Choosing N-representability conditions beyond P, Q and G: 6 electrons in 6 orbitals of the anion [CH2-]C1=NCN1

The anion C₃H₅N₂⁻ (SMILES [CH2-]C1=NCN1, with its heavy atoms numbered from the left). Bond lengths in Å: C1–C2, C2–N3 1.35. We keep 6 electrons in 6 localized RHF/6-31G* orbitals, and freeze the other 32. Filled in the mean field: 1 = sp(N3), 2 = π(C2–N3), 3 = π(C1–C2). Empty: 4 = π*(C1–C2–N3), 5 = outer sp(N3), 6 = outer p(N3). Outer orbitals lie beyond the valence shells.

H = Σ h_pq E_pq + ½ Σ (pq|rs)(E_pq E_rs − δ_qr E_ps), where E_pq = a_p†a_q + b_p†b_q, and a and b annihilate up and down electrons. Our bounds are for this finite model, defined by these rounded integrals, with h_pq = h_qp, (pq|rs) = (qp|rs) = (rs|pq) and all others zero. Repulsion integrals under 10 were replaced by their mean field. All energies are in millihartree.
h11 = −2488, h22 = −2207, h33 = −1513, h44 = −1494, h55 = −1157, h66 = −1067, h13 = −2, h15 = 428, h23 = −64, h24 = −215, h26 = 367, h34 = 178, h36 = −51, h46 = 174, h56 = 2
(11|11) = 739, (11|22) = 531, (11|33) = 214, (11|44) = 337, (11|55) = 637, (11|66) = 518, (22|22) = 546, (22|33) = 253, (22|44) = 385, (22|55) = 468, (22|66) = 498, (33|33) = 469, (33|44) = 401, (33|55) = 204, (33|66) = 232, (44|44) = 478, (44|55) = 306, (44|66) = 343, (55|55) = 588, (55|66) = 474, (66|66) = 494
(12|12) = 57, (14|14) = 20, (15|15) = 144, (16|16) = 27, (23|23) = 12, (24|24) = 80, (25|25) = 19, (26|26) = 92, (34|34) = 94, (46|46) = 48, (56|56) = 54
(11|15) = −182, (11|23) = −12, (11|24) = 127, (11|26) = −122, (11|34) = −54, (11|36) = 15, (11|46) = −95, (22|15) = −116, (22|24) = 88, (22|26) = −105, (22|34) = −69, (22|36) = 10, (22|46) = −76, (33|15) = −12, (33|24) = −60, (33|26) = −18, (33|34) = 48, (33|46) = 36, (44|15) = −53, (44|23) = 27, (44|24) = −41, (44|26) = −59, (44|34) = −51, (44|46) = 12, (55|15) = −141, (55|24) = 105, (55|26) = −99, (55|34) = −45, (55|36) = 13, (55|46) = −79, (66|15) = −114, (66|24) = 94, (66|26) = −99, (66|34) = −54, (66|36) = 12, (66|46) = −78
(12|14) = 32, (12|16) = −18, (12|25) = −10, (12|45) = −12, (12|56) = 50, (14|16) = −12, (14|56) = 28, (15|24) = −51, (15|26) = 83, (15|34) = 13, (15|46) = 54, (16|25) = 22, (16|45) = 13, (16|56) = −11, (23|24) = −20, (23|34) = −26, (23|46) = 10, (24|26) = −46, (24|36) = 11, (24|46) = −53, (25|45) = 10, (26|34) = 13, (26|46) = 48, (34|36) = 16

How cheaply can we bound the energy E of the lowest singlet to within 0.7? The variational 2-RDM (two-electron reduced density matrix) lower bound, or bootstrap, is a semidefinite program. Its unknowns are the one- and two-body moments (expectation values), and it minimizes ⟨H⟩ under conditions that the true state meets. The moments that it finds, the minimizer, need not be those of any state. They can be taken real, and averaged over spin rotations. We start with the sum rules ⟨N⟩ = 6, ⟨E_pq N⟩ = 6⟨E_pq⟩ and ⟨S²⟩ = 0, and with ⟨O†O⟩ ≥ 0 for every O that removes two electrons (the P condition), adds two (Q) or moves one (G). At each step we try further conditions, going on to larger ones, up to a limit, if none gains much. We shortlist them by their results, and from that list keep the cheapest that meets the target, or else the cheapest that gains at least three quarters as much as the best.

For orbital 1, say, α1 = a1†a1, β1 = b1†b1, α1′ = 1 − α1, n1 = E11, m1 = 2 − n1, S1 is its spin, and z1 and s1 project on zero and single occupation. A configuration lists the number of electrons in each orbital. The upper bound comes from a truncated configuration-interaction (CI) trial state, here multireference CISD (up to two electrons moved from 222000 or 220200), at −6853.65. Its main configurations, with their weights rounded down, are 222000 96.9%, 220200 1.1%, 202200 0.46%, 022020 0.32%, 112011 0.30%, 112110 0.22%. We build several such states with the help of full CI, which is affordable here, and pick one with a small error. Full CI also guides the search, by showing how much is left to gain. Numbers are computed in floating point unless they are called proved. Proved bounds are rounded outwards. Unproved energies and gains can be off by 1 in their last digit, as we round them so that they add up. Working uses the printed numbers, an expectation value given without working uses the unrounded moments, and a 0 may be a small number rounded.

Step 1. P, Q and G give −6856.88, which leaves a gap of 3.23. We show a few of the moments, rounded, in units of 10⁻⁴. We mostly pick ones that differ a lot from the trial state's, or that a test below depends on.
moment | meaning | trial state | minimizer
z1 | sp(N3) empty | 36 | 47
m1m3 | holes in sp(N3) times holes in π(C1–C2) | 5 | 111
m1n5 | holes in sp(N3) times electrons in outer sp(N3) | 187 | 230
m3n5 | holes in π(C1–C2) times electrons in outer sp(N3) | 5 | 137
S1·S6 | spin correlation of sp(N3) and outer p(N3) | 7 | 16
E42² | a pair from π(C2–N3) to π*(C1–C2–N3) | −1346 | −1509
E61E52 | electrons from sp(N3) to outer p(N3) and from π(C2–N3) to outer sp(N3) | 145 | −30
Against the trial state, the minimizer changes the terms of H that move no electrons by +5.3. Among the others, it saves most on moving two electrons from sp(N3) and π(C2–N3) to outer sp(N3) and outer p(N3) (−2.7), then a pair from π(C2–N3) to π*(C1–C2–N3) (−1.3), then a pair from sp(N3) to outer sp(N3) (−1.0).
With K = n4 + n5 + n6 electrons excited, ⟨K(K − 1)⟩/⟨K⟩ would be 1 for double excitations alone. It is 1.00 in the trial state and 1.67 in the minimizer, whose excitations come in larger bunches.

To find the numbered tests, we scan thousands of simple inequalities at the minimizer, and pick a few that it breaks, favouring short ones with a large estimated gain.

(1) W = 3 S1·S5 − 5 S1·S6 vanishes unless sp(N3) has an unpaired electron. If only orbital 5 has one too, W ≥ −9/4, and if only 6 has, W ≥ −5/4. If both have, W is −½ in the quartet and −3 or 4 in the doublets. So W ≥ −3 s1.
⟨3 s1 + 3 S1·S5 − 5 S1·S6⟩ = 3(51) + 3(−37) − 5(16) = −38, which is impossible. The trial state gives 20. Mixing in 38/58 ≈ 66% of the trial state would repair it, so alone it can close at most that much of the gap.

(2) X = α1′ + α3′ − α5 takes integer values, so X(X − 1) ≥ 0.
⟨½X(X − 1)⟩ = ⟨α5 + α1′α3′ − α1′α5 − α3′α5⟩ = 71 + 25 − 70 − 33 = −7, which is impossible. The trial state gives 2.3. So alone it can close at most 7/9.3 ≈ 75% of the gap.

Erdahl's T1 condition is ⟨O†O + OO†⟩ ≥ 0 for any sum O of products of three annihilators. The three-body terms cancel. T2 is like T1, but for products of a creator followed by two annihilators. T2′ extends T2 by letting each of its two squares add its own single annihilators, on any of the same orbitals, to O. Braces limit O to some orbitals. Doublet or quartet limits O to that spin. We can ask that a few orbitals have a positive reduced density matrix, with only the electron numbers and spins that the other orbitals can complete. Its higher moments are new unknowns, shared with any other condition on those orbitals. Occupation probabilities are only the diagonal of a density matrix: each pattern of up and down electrons on the orbitals gets a nonnegative probability.
A condition's cost is its number of Lagrange multipliers: one for an equation or inequality, and r(r + 1)/2 for each spin block with r rows, which makes 2034 for P, Q and G. Its least eigenvalue is that of its matrix at the current minimizer, in the moments' units, with a row for each distinct product of operators. Its gain is the rise in the bound when we add it and solve again. A density matrix has a row for each allowed state. Higher moments are chosen to make the least eigenvalue as large as possible, even where kept conditions share them.
To search for good orbitals for a type of condition, we estimate the gains of many choices, solve with up to three of the most promising, and list the best. Other candidates may just take the orbitals of a numbered test. In all we solve with 19 conditions, and list 10.
condition | cost | least eigenvalue | gain
(2) alone | 1 | – | 0.04
(1) alone | 1 | – | 0.04
(2) for every choice of orbitals | 20 | – | 0.05
occupation probabilities of {2,4,6} | 36 | −0.41 | 0.04
quartet T1 on {1,2,3,4,5} | 55 | −8.0 | 0.15
T2′ on {1,6} | 81 | −6.4 | 0.01
density matrix of {2,3,4} | 105 | −1.9 | 0.51
density matrix of {1,5,6} | 105 | −0.66 | 0.08
T1 on {2,3,4,6} | 220 | −25 | 0.98
density matrices of {1,2,5}, {2,3,4} and {2,4,6} | 315 | −1.9 | 1.04
We keep T1 on {2,3,4,6}, and the gap falls to 2.25.

Step 2. The unit is now 10⁻⁵.
moment | meaning | trial state | minimizer
z1 | sp(N3) empty | 360 | 497
m1m3 | holes in sp(N3) times holes in π(C1–C2) | 54 | 936
m3n5 | holes in π(C1–C2) times electrons in outer sp(N3) | 54 | 891
E12E65 | electrons from π(C2–N3) to sp(N3) and from outer sp(N3) to outer p(N3) | −999 | −1130
E61E52 | electrons from sp(N3) to outer p(N3) and from π(C2–N3) to outer sp(N3) | 1452 | −34
⟨K(K − 1)⟩/⟨K⟩ is 1.41, against 1.00 in the trial state.

(3) This tests the amplitude for moving two electrons from π(C2–N3) and outer sp(N3) to sp(N3) and outer p(N3) with the T2 operators u = b1†a1a5 and v = b2†a1a6, writing (u,v) for ⟨u†v + vu†⟩.
(u,u) = ⟨α1β1′α5 + α1′β1α5′⟩ = ⟨α1′ − α1′β1′ − α1′α5 + β1′α5⟩ = 729 − 497 − 669 + 411 = −26, which is already impossible
(v,v) = ⟨α1β2′α6 + α1′β2α6′⟩ = ⟨α1′ − α1′β2′ − α1′α6 + β2′α6⟩ = 729 − 245 − 156 + 295 = 623
(u,v) = ⟨−a6†b1†b2a5⟩ = 152
For O = 4u − v, (O,O) = 16(−26) + 623 − 8(152) = −1009, which is impossible. The trial state gives 153.

(4) The spin of outer sp(N3) can couple to sp(N3) only while that holds one electron, and S1·S5 is −¾ in a singlet and ¼ in a triplet. So S1·S5 ≥ −¾ s1.
⟨¾ s1 + S1·S5⟩ = ¾(463) + (−386) ≈ −39, which is impossible. The trial state gives 48. So alone it can close at most 39/87 ≈ 45% of the gap.

Three sets in braces give the orbitals for each of O's three factors.
We solve with 18 conditions, and list 10.
condition | cost | least eigenvalue | gain
(4) alone | 1 | – | 0.03
(3) alone | 1 | – | 0.11
density matrix of {1,5} | 15 | −6.5 | 0.03
occupation probabilities of {1,2,5} | 36 | −1.6 | 0.03
T2′ on {1,5} | 81 | −26 | 0.03
density matrix of {1,2,5} | 105 | −6.1 | 0.19
T1 on {1,2}{4,5}{5,6} | 126 | −109 | 0.29
quartet T1 | 210 | −93 | 0.25
density matrices of {1,2,5}, {2,3,4} and {2,4,6} | 315 | −6.1 | 0.34
density matrices of {1,2,5}, {1,4,5} and {1,5,6} | 315 | −6.1 | 0.23
We keep T1 on {1,2}{4,5}{5,6}, and the gap falls to 1.96.

Step 3.
moment | meaning | trial state | minimizer
z1 | sp(N3) empty | 360 | 455
z2 | π(C2–N3) empty | 774 | 843
m1m3 | holes in sp(N3) times holes in π(C1–C2) | 54 | 566
m3n5 | holes in π(C1–C2) times electrons in outer sp(N3) | 54 | 516
E61E52 | electrons from sp(N3) to outer p(N3) and from π(C2–N3) to outer sp(N3) | 1452 | 196
⟨K(K − 1)⟩/⟨K⟩ is 1.28, against 1.00 in the trial state.

(5) This tests the amplitude for moving two electrons from sp(N3) and π*(C1–C2–N3) to π(C2–N3) and outer sp(N3) with the T2 operators u = b1†a1a5, v = b2†a2a5, w = b2†a1a4 and x = b3†a3a5.
(u,u) = ⟨α1β1′α5 + α1′β1α5′⟩ = ⟨α1′ − α1′β1′ − α1′α5 + β1′α5⟩ = 25
(v,v) = ⟨α2β2′α5 + α2′β2α5′⟩ = ⟨α2′ − α2′β2′ − α2′α5 + β2′α5⟩ = 377
(w,w) = ⟨α1β2′α4 + α1′β2α4′⟩ = ⟨α1′ − α1′β2′ − α1′α4 + β2′α4⟩ = 946
(x,x) = ⟨α3β3′α5 + α3′β3α5′⟩ = ⟨α3′ − α3′β3′ − α3′α5 + β3′α5⟩ = 107
(u,v) = ⟨−a1†b2†b1a2⟩ = −97
(u,w) = ⟨−a5†b2†b1a4⟩ = −20
(u,x) = ⟨−a1†b3†b1a3⟩ = −3
(v,w) = ⟨a2†a5†a4a1⟩ = 419
(v,x) = ⟨−a2†b3†b2a3⟩ = −39
(w,x) = 0
For O = 10u + 5v − 2w + 2x, (O,O) = 100(25) + 25(377) + 4(946) + 4(107) + 100(−97) − 40(−20) + 40(−3) − 20(419) + 20(−39) − 8(0) = −2043, which is impossible. The trial state gives 1236. So alone it can close at most 2043/3279 ≈ 62% of the gap.

We solve with 23 conditions, and list 12.
condition | cost | least eigenvalue | gain
(5) alone | 1 | – | 0.02
(5) with any coefficients | 10 | −16 | 0.02
occupation probabilities of {2,3,4} | 36 | 1.7 | 0.00
T2′ on {1,2} | 81 | 148 | 0.00
density matrix of {2,3,4} | 105 | −2.1 | 0.06
quartet T1 | 210 | −83 | 0.16
density matrices of {1,2,5}, {1,5,6} and {2,3,4} | 315 | −2.2 | 0.13
density matrices of {1,2,5}, {2,3,4} and {2,4,6} | 315 | −2.2 | 0.17
T1 on {5,6}{1,4,6}{1,2,4,6} | 396 | −74 | 0.20
density matrices of {1,2,5}, {1,4,6}, {1,5,6} and {2,3,4} | 420 | −2.8 | 0.17
quartet T2 on {2,4,5,6}†{1,4,5,6}{2,4,5,6} | 820 | −64 | 0.38
T1 on {1,2,4,5,6} | 875 | −98 | 0.51
We keep T1 on {1,2,4,5,6}, and the gap falls to 1.45.

Step 4. The unit is now 10⁻⁴.
moment | meaning | trial state | minimizer
m1m2 | holes in sp(N3) times holes in π(C2–N3) | 53 | 74
m1m3 | holes in sp(N3) times holes in π(C1–C2) | 5 | 64
m1n4 | holes in sp(N3) times electrons in π*(C1–C2–N3) | 34 | 107
m1n5 | holes in sp(N3) times electrons in outer sp(N3) | 187 | 206
E61E52 | electrons from sp(N3) to outer p(N3) and from π(C2–N3) to outer sp(N3) | 145 | 86
Against the trial state, the minimizer changes the terms of H that move no electrons by +3.00. Among the others, it saves most on moving two electrons from sp(N3) and π(C2–N3) to outer sp(N3) and outer p(N3) (−0.95), then a pair from sp(N3) to outer sp(N3) (−0.76), then a pair from π(C2–N3) to π*(C1–C2–N3) (−0.57).
⟨K(K − 1)⟩/⟨K⟩ is 1.28, against 1.00 in the trial state.

(6) This tests the amplitude for moving a pair from sp(N3) to π(C2–N3) with the T2 operators u = a2†a1a5, v = b1†b2a5, w = b6†a5b5 and x = b2†a1b5.
(u,u) = ⟨α1α2′α5 + α1′α2α5′⟩ = ⟨α1′ − α1′α2′ − α1′α5 + α2′α5⟩ = 71 − 14 − 65 + 14 = 6
(v,v) = ⟨β1′β2α5 + β1β2′α5′⟩ = ⟨β2′ − β1′β2′ + β1′α5 − β2′α5⟩ = 115 − 14 + 38 − 21 = 118
(w,w) = ⟨α5β5β6′ + α5′β5′β6⟩ = ⟨β6 + α5β5 − α5β6 − β5β6⟩ = 46 + 37 − 15 − 4 = 64
(x,x) = ⟨α1β2′β5 + α1′β2β5′⟩ = ⟨α1′ − α1′β2′ − α1′β5 + β2′β5⟩ = 71 − 23 − 38 + 14 = 24
(u,v) = ⟨a2†b2†b1a1⟩ = 25
(u,w) = ⟨−a1†b6†b5a2⟩ = 14
(u,x) = ⟨a2†b5†b2a5⟩ = −7
(v,w) = ⟨−b2†b6†b5b1⟩ = 3
(v,x) = 0
(w,x) = ⟨−a1†b6†b2a5⟩ = −26
For O = 10u − 2v − 2w + x, (O,O) = 100(6) + 4(118) + 4(64) + 24 − 40(25) − 40(14) + 20(−7) + 8(3) − 4(0) − 4(−26) = −220, which is impossible. The trial state gives 148.

We solve with 15 conditions, and list 9.
condition | cost | least eigenvalue | gain
(6) with any coefficients | 10 | −2.0 | 0.07
occupation probabilities of {1,2,5} | 36 | 0.11 | 0.00
T2 on {1,2,6}†{5}{1,2,5} | 141 | −2.5 | 0.08
quartet T1 | 210 | −2.5 | 0.03
density matrices of {1,2,3}, {1,2,5}, {1,5,6} and {2,3,4} | 420 | −0.14 | 0.14
T2′ on {1,2,5} | 606 | −1.7 | 0.05
quartet T2 on {2,4,5,6}†{1,4,5,6}{2,4,5,6} | 820 | −4.0 | 0.17
density matrix of {2,3,4,6} | 860 | −0.16 | 0.31
T1 on {3,4,5}{3,4,6}{1,2,3,4} | 1039 | −5.3 | 0.17
We keep the density matrix of {2,3,4,6}, and the gap falls to 1.14.

Step 5. The unit is now 10⁻⁵.
moment | meaning | trial state | minimizer
z1 | sp(N3) empty | 360 | 415
m1m3 | holes in sp(N3) times holes in π(C1–C2) | 54 | 601
m3n5 | holes in π(C1–C2) times electrons in outer sp(N3) | 54 | 602
S1·S5 | spin correlation of sp(N3) and outer sp(N3) | −372 | −394
E51² | a pair from sp(N3) to outer sp(N3) | −11328 | −11953
⟨K(K − 1)⟩/⟨K⟩ is 1.22, against 1.00 in the trial state.

(7) This tests the amplitude for moving two electrons from π(C2–N3) and outer sp(N3) to sp(N3) and outer p(N3) with the T2 operators u = b1†a1a5, v = b6†a5a6, w = b2†a1a6 and x = b6†a4a5.
(u,u) = ⟨α1β1′α5 + α1′β1α5′⟩ = ⟨α1′ − α1′β1′ − α1′α5 + β1′α5⟩ = 22
(v,v) = ⟨α5α6β6′ + α5′α6′β6⟩ = ⟨β6 + α5α6 − α5β6 − α6β6⟩ = 197
(w,w) = ⟨α1β2′α6 + α1′β2α6′⟩ = ⟨α1′ − α1′β2′ − α1′α6 + β2′α6⟩ = 653
(x,x) = ⟨α4α5β6′ + α4′α5′β6⟩ = ⟨β6 + α4α5 − α4β6 − α5β6⟩ = 370
(u,v) = ⟨a1†b6†b1a6⟩ = −66
(u,w) = ⟨−a6†b1†b2a5⟩ = 138
(u,x) = ⟨−a1†b6†b1a4⟩ = −26
(v,w) = ⟨−a1†b6†b2a5⟩ = −257
(v,x) = ⟨−a6†a4α5 + a6†a4β6⟩ = −92
(w,x) = 0
For O = 9u + 2v − w + x, (O,O) = 81(22) + 4(197) + 653 + 370 + 36(−66) − 18(138) + 18(−26) − 4(−257) + 4(−92) − 2(0) = −1075, which is impossible. The trial state gives 444.

We solve with 15 conditions, and list 8.
condition | cost | least eigenvalue | gain
occupation probabilities of {1,2,5} | 36 | 0.73 | 0.00
quartet T1 | 210 | −25 | 0.02
density matrices of {1,2,3}, {1,2,4}, {1,2,5} and {1,5,6} | 420 | −1.1 | 0.07
T2′ on {1,2,5} | 606 | −10 | 0.03
T2 on {1,2,6}†{5,6}{1,4,6} | 681 | −13 | 0.05
quartet T2 on {2,4,5,6}†{1,4,5,6}{2,4,5,6} | 820 | −43 | 0.12
density matrix of {1,2,5,6} | 860 | −1.0 | 0.25
T1 on {1,2,5}{2,3,4}{2,3,4,6} | 981 | −75 | 0.18
We keep the density matrix of {1,2,5,6}, and the gap falls to 0.89.

Step 6. The unit is now 10⁻⁴.
moment | meaning | trial state | minimizer
m1m3 | holes in sp(N3) times holes in π(C1–C2) | 5 | 78
m3n5 | holes in π(C1–C2) times electrons in outer sp(N3) | 5 | 78
n4n5 | electrons in π*(C1–C2–N3) times electrons in outer sp(N3) | 28 | 104
E51² | a pair from sp(N3) to outer sp(N3) | −1133 | −1184
E51E42 | electrons from sp(N3) to outer sp(N3) and from π(C2–N3) to π*(C1–C2–N3) | 928 | 979
⟨K(K − 1)⟩/⟨K⟩ is 1.24, against 1.00 in the trial state.

We solve with 28 conditions, and list 12. From a long list like this one we also drop some at random, but never the best of all.
condition | cost | least eigenvalue | gain
density matrix of {1,3,4} | 105 | −0.67 | 0.02
density matrices of {1,2,3}, {1,2,4}, {1,3,4} and {3,4,5} | 420 | −0.67 | 0.02
T2′ on {3,4,5} | 606 | −1.7 | 0.00
density matrix of {1,3,4,6} | 860 | −0.34 | 0.05
T1 on {1,2,3,4,5} | 875 | −4.6 | 0.01
T1 on {1,2,5}{2,3,4}{2,3,4,6} | 981 | −9.2 | 0.07
all of T1 | 2695 | −11 | 0.11
T2′ on {2,3,4,5} | 2928 | −11 | 0.02
T2′ on {2,3,4,5}†{1,5}{2,3,4,5,6} | 4582 | −8.2 | 0.07
T2 on {2,3,4,5,6}†{1,2,5,6}{1,3,4,5} | 12015 | −11 | 0.11
all of T2 | 27531 | −21 | 0.39
all of T2′ | 30201 | −33 | 0.39
We keep all of T2, and the gap falls to 0.50.

These six additions cost 30472, and meet the target. Leaving out each addition in turn would lose 0.00, 0.00, 0.00, 0.00, 0.00 and 0.39. So T1 on {1,2,4,5,6}, the costliest that the target can spare, could now be dropped, which would save 875 and leave a gap of 0.50. For comparison, P, Q and G would leave 0.90 with all of T1 at a cost of 2695, or 0.51 with all of T2′ at a cost of 30201.

For the conditions that we kept, the Lagrange multipliers write H as a constant plus terms with nonnegative expectation values (a sum-of-squares certificate, too long to print). Rounding them and the trial state, checking in exact arithmetic and rounding the result outwards proves −6854.16 ≤ E ≤ −6853.64.
Evaluating the certificate in the trial state shows where the remaining gap is, rounded so as to add up: 0.12 in G, 0.01 in the density matrix of {2,3,4,6} and 0.37 in all of T2. The other conditions have under 0.01 each. Full CI gives −6854.10, so 0.45 of the gap is the trial state's own error.